Ranking 5 shapes of H₄³⁺

Shape I: Sites 1–4 are fixed in the xy plane at (0,0), (2,0), (3,1) and (5,1), with x in units of 1.75 and y in units of 1.75√3.
Shape II: Sites 1–4 are fixed at (0,1,1), (1,0,1), (1,1,0) and (1,1,2), in units of 3.5/√2.
Shape III: Sites 1–4 are fixed at (0,0,1), (1,1,0), (1,1,2) and (2,2,1), in units of 3.5/√3.
Shape IV: Sites 1–4 are fixed at (0,0,1), (1,1,0), (1,1,2) and (2,2,3), in units of 3.5/√3.
Shape V: Sites 1–4 are fixed at (0,0,1), (1,1,0), (2,2,1) and (3,3,2), in units of 3.5/√3.
Each site holds a proton. An electron in ℝ³ has H = −½Δ − Σ Zᵢ/rᵢ in atomic units, Zᵢ being the 4 charges and rᵢ its distances to them. How do I, II, III, IV and V rank by the ground energy E, and by E + U with the nuclear repulsion U?

Bounds are rounded outwards (lower ones down, upper ones up). Differences and the percentage come from the printed bounds.

First, each one's point group, its repulsion, and the upper bound from an atomic orbital exp(−Zᵢrᵢ) on the best site:
I (C₂h): U = 3/3.5 + 2/√36.75 + 1/√85.75 is in [1.295047, 1.295048]. Site 2 feels the potential 2/3.5 + 1/6.06 ≈ 0.736, and gives E ≤ −1.23.
II (C₂v): U = 5/3.5 + 1/√24.5 is in [1.630601, 1.630602]. Site 1 feels the potential 3/3.5 ≈ 0.857, and gives E ≤ −1.35.
III (D₂h): U = 4/3.5 + 1/√(49/3) + 1/√(98/3) is in [1.565256, 1.565257]. Site 2 feels the potential 2/3.5 + 1/4.04 ≈ 0.819, and gives E ≤ −1.31.
IV (Cs): U = 3/3.5 + 1/√(49/3) + 1/√(134.75/3) + 1/7 is in [1.396645, 1.396646]. Site 3 feels the potential 2/3.5 + 1/4.04 ≈ 0.819, and gives E ≤ −1.31.
V (Cs): U = 3/3.5 + 1/√(98/3) + 1/7 + 1/√(232.75/3) is in [1.288494, 1.288495]. Site 3 feels the potential 2/3.5 + 1/5.72 ≈ 0.746, and gives E ≤ −1.24.

By Lieb's monotonicity theorem, E can't fall if none of the 6 distances shrinks.
E(II) ≤ E(III): sending II's sites 1–4 to III's 2, 3, 1, 4 stretches R₁₂ from 3.5 to 4.04 and R₃₄ from 4.95 to 5.72.
E(III) ≤ E(I): sending III's sites 1–4 to I's 1, 2, 4, 3 stretches R₁₃ from 3.5 to 9.26, R₁₄ from 5.72 to 6.06 and R₂₃ from 4.04 to 6.06.
E(III) ≤ E(IV): going from one to the other stretches R₁₄ from 5.72 to 7 and R₂₄ from 3.5 to 6.70.
E(IV) ≤ E(V): sending IV's sites 1–4 to V's 2, 1, 3, 4 stretches R₂₃ from 4.04 to 5.72 and R₂₄ from 6.70 to 8.81.

Write E = −k²/2. Relative to −½Δ + k²/2, each k/rᵢ has the eigenvalue 1/n on the nth shell of Sturmians (hydrogen orbitals with exponent k) about its site. Raising these to 1/(N+1) past shell N can only strengthen the attraction, and dropping them only weaken it, so finite matrices enclose E (Birman–Schwinger). The table has these enclosures, and how many of the 10 pairs they order.
N | I | II | III | IV | V | by E | by E+U | time
2 | [−2.02, −0.79] | [−2.03, −0.96] | [−2.03, −0.92] | [−2.02, −0.85] | [−2.02, −0.79] | 0 | 0 | 0.1 s
4 | [−1.43, −1.10] | [−1.56, −1.41] | [−1.52, −1.34] | [−1.47, −1.20] | [−1.43, −1.09] | 0 | 0 | 0.1 s
6 | [−1.337, −1.240] | [−1.516, −1.475] | [−1.464, −1.417] | [−1.392, −1.326] | [−1.34, −1.23] | 7 | 6 | 0.3 s
8 | [−1.316, −1.276] | [−1.506, −1.488] | [−1.453, −1.431] | [−1.378, −1.349] | [−1.310, −1.268] | 9 | 6 | 0.7 s
12 | [−1.306, −1.292] | [−1.5014, −1.4957] | [−1.4469, −1.4401] | [−1.3695, −1.3601] | [−1.299, −1.285] | 9 | 9 | 5.8 s

N = 12 leaves open I/V in E, and I/V in E + U. The ground state is invariant under its point group, and the same shells give a floor ρ under the second invariant level. So an invariant Gaussian trial function with variance σ² has Temple's E ≥ ⟨H⟩ − σ²/(ρ − ⟨H⟩).
I: 164 functions (4.4 s) give E ≤ ⟨H⟩ ≤ −1.3004058 and σ² ≤ 1.89×10⁻⁵; with ρ = −1.06, E(I) ≥ −1.3004058 − 1.89×10⁻⁵/0.2404058 ≥ −1.300485.
V: 328 functions (10 s) give E ≤ ⟨H⟩ ≤ −1.293920 and σ² ≤ 2.27×10⁻⁵; with ρ = −1.2, E(V) ≥ −1.293920 − 2.27×10⁻⁵/0.09392 ≥ −1.29417.

With the best bounds above, the differences in E are III − II in [0.048, 0.062], IV − III in [0.070, 0.087], I − IV in [0.0596, 0.0691] and V − I in [0.00623, 0.00657]. So II < III < IV < I < V. The widest enclosure is 4.7% of the least difference between II and V, 0.20153. The single orbitals wrongly put V below I. The differences in E + U are I − V in [−0.00002, 0.00032], IV − I in [0.0325, 0.0420], III − IV in [0.081, 0.099] and II − III in [0.004, 0.017]. It leaves V against I undecided.